Certifying the spin gap of a 10-site piece of the square lattice in the attractive Hubbard model

The sites, with one orbital each, lie on a square grid:

 1   2
 3   4   5   6
     7   8   9
        10

The 12 nearest-neighbour bonds are 1–2, 3–4–5–6, 7–8–9, 1–3, 2–4, 4–7, 5–8, 6–9 and 8–10. The Hamiltonian is H = −t Σ hᵢⱼ + U Σ nᵢ↑nᵢ↓, where hᵢⱼ = Σσ (c†ᵢσ cⱼσ + h.c.) hops along a bond. Here t = 1 and U = −2, so energies are in units of t.

For eight electrons in this finite lattice model, E(S) is the lowest energy with total spin S. Which spin lies lowest, and by how much?

Bounds are rounded outwards (lower ones down, upper ones up). Gaps and percentages come from the rounded numbers.

The one-electron levels are ±2.6911, ±1.8904, ±0.8925, ±0.6230 and 0 (twice), so eight free electrons close a shell below a gap of 0.6230. Lieb's theorem for attraction gives a singlet ground state, but not the size of the gap. The table has the first four of the five possible spins.

S | multiplets | free electrons | E(S) ≤ (Lanczos vector)
0 | 13,860 | −12.19 | −16.322
1 | 20,790 | −11.57 | −15.164
2 | 8,250 | −10.68 | −13.384
3 | 1,155 | −8.17 | −9.666

The trial states suggest Δ = E(1) − E(0) ≈ 1.158, but a positive lower bound on Δ needs a lower bound on E(1) above −16.322. We minimize ⟨H⟩ over moments for which ⟨A†B⟩ is a positive semidefinite matrix, and verify the dual solution in interval arithmetic. The sector enters as ⟨A†Z⟩ = 0 for Z = Σnᵢ − 8 and the total Sᶻ − S and S⁺, which annihilate a multiplet's top state. Moments are averaged over the symmetry (2↔3). Rung 0 draws A and B from 1, cᵢσ, nᵢ, nᵢ↑nᵢ↓, cᵢ↑cᵢ↓ and the spins Sᵢ, and each later rung adds a family, all together with adjoints, spin-rotated images and i ↔ j.

rung | added | moments | seconds | E(0) ≥ | E(1) ≥ | Δ ≥ | Δ ≤
0 | – | 276 and 505 | 0.2 | −20.194 | −17.571 | −1.249 | 5.030
1 | nᵢ↓cᵢ↑ on the 10 sites | 386 and 725 | 0.3 | −16.798 | −15.813 | 0.509 | 1.634
2 | c†ⱼ↓cᵢ↑cᵢ↓ on the 12 bonds | 832 and 1615 | 2.1 | −16.729 | −15.707 | 0.615 | 1.565
3 | nᵢcⱼ↑ on the 12 bonds | 1553 and 3021 | 10 | −16.506 | −15.474 | 0.848 | 1.342
4 | c†ᵢσ cⱼσ′ and cᵢσ cⱼσ′ on the 12 bonds | 1956 and 4169 | 26 | −16.497 | −15.462 | 0.860 | 1.333

Rung 1 is the first to prove Δ > 0, and the last bracket is 41% as wide as the expected gap. For the other spins, rung 0 without the condition on S⁺ gives E(S) ≥ −14.679 for all S ≥ 2. So the ground state is a singlet, and these bounds put every other spin at least 0.860 higher. The differences of each rung's two lower bounds, 0.985, 1.022, 1.032 and 1.035 from rung 1 on, are only estimates. At rung 2, a rotation-invariant mixture with only ⟨S²⟩ ≥ 2 has 832 moments and gives E(1) ≥ −16.729, a loss of 1.022. Keeping Sᶻ = 1 but dropping the condition on S⁺ gives −15.707, with no loss at these digits.

Some uncertified moments at rung 4, beside the symmetry-averaged trial states', are:

moment | S = 0, optimum | S = 0, trial | S = 1, optimum | S = 1, trial
⟨Sᶻ₁⟩ | 0.000 | 0.000 | 0.119 | 0.120
⟨Sᶻ₂⟩ | 0.000 | 0.000 | 0.101 | 0.030
⟨Sᶻ₄⟩ | 0.000 | 0.000 | 0.094 | 0.089
⟨Sᶻ₅⟩ | 0.000 | 0.000 | 0.115 | 0.165
⟨Sᶻ₆⟩ | 0.000 | 0.000 | 0.086 | 0.068
⟨Sᶻ₇⟩ | 0.000 | 0.000 | 0.100 | 0.135
⟨Sᶻ₈⟩ | 0.000 | 0.000 | 0.084 | 0.080
⟨Sᶻ₉⟩ | 0.000 | 0.000 | 0.104 | 0.140
⟨h₁₂⟩ | 1.110 | 1.131 | 1.030 | 0.992
⟨h₂₄⟩ | 0.709 | 0.674 | 0.785 | 0.781
⟨h₄₅⟩ | 0.963 | 0.984 | 0.829 | 0.798
⟨h₄₇⟩ | 1.025 | 1.067 | 0.904 | 0.939
⟨h₅₆⟩ | 1.118 | 1.116 | 1.052 | 1.071
⟨h₅₈⟩ | 0.429 | 0.388 | 0.578 | 0.556
⟨h₆₉⟩ | 1.186 | 1.210 | 1.145 | 1.280
⟨h₇₈⟩ | 0.929 | 0.890 | 0.950 | 0.981
electrons per orbital at −0.8925 | 1.837 | 1.864 | 1.694 | 1.902
electrons per orbital at −0.6230 | 1.717 | 1.811 | 1.154 | 1.000
electrons per orbital at 0.0000 | 0.145 | 0.081 | 0.526 | 0.507
electrons per orbital at 0.6230 | 0.108 | 0.119 | 0.083 | 0.054

For other values of U the first rungs give these lower bounds on Δ.

U | E(0) ≤ | E(1) ≤ | difference | rung 1 | rung 2
−8 | −35.522 | −30.280 | 5.242 | 3.299 | 3.699
1 | −10.678 | −10.232 | 0.446 | 0.191 | 0.217
2 | −9.476 | −9.164 | 0.312 | −0.337 | −0.283
4 | −7.810 | −7.687 | 0.123 | −1.194 | −1.106
8 | −6.352 | −6.280 | 0.072 | −1.871 | −1.768
16 | −5.372 | −5.355 | 0.017 | −2.259 | −2.186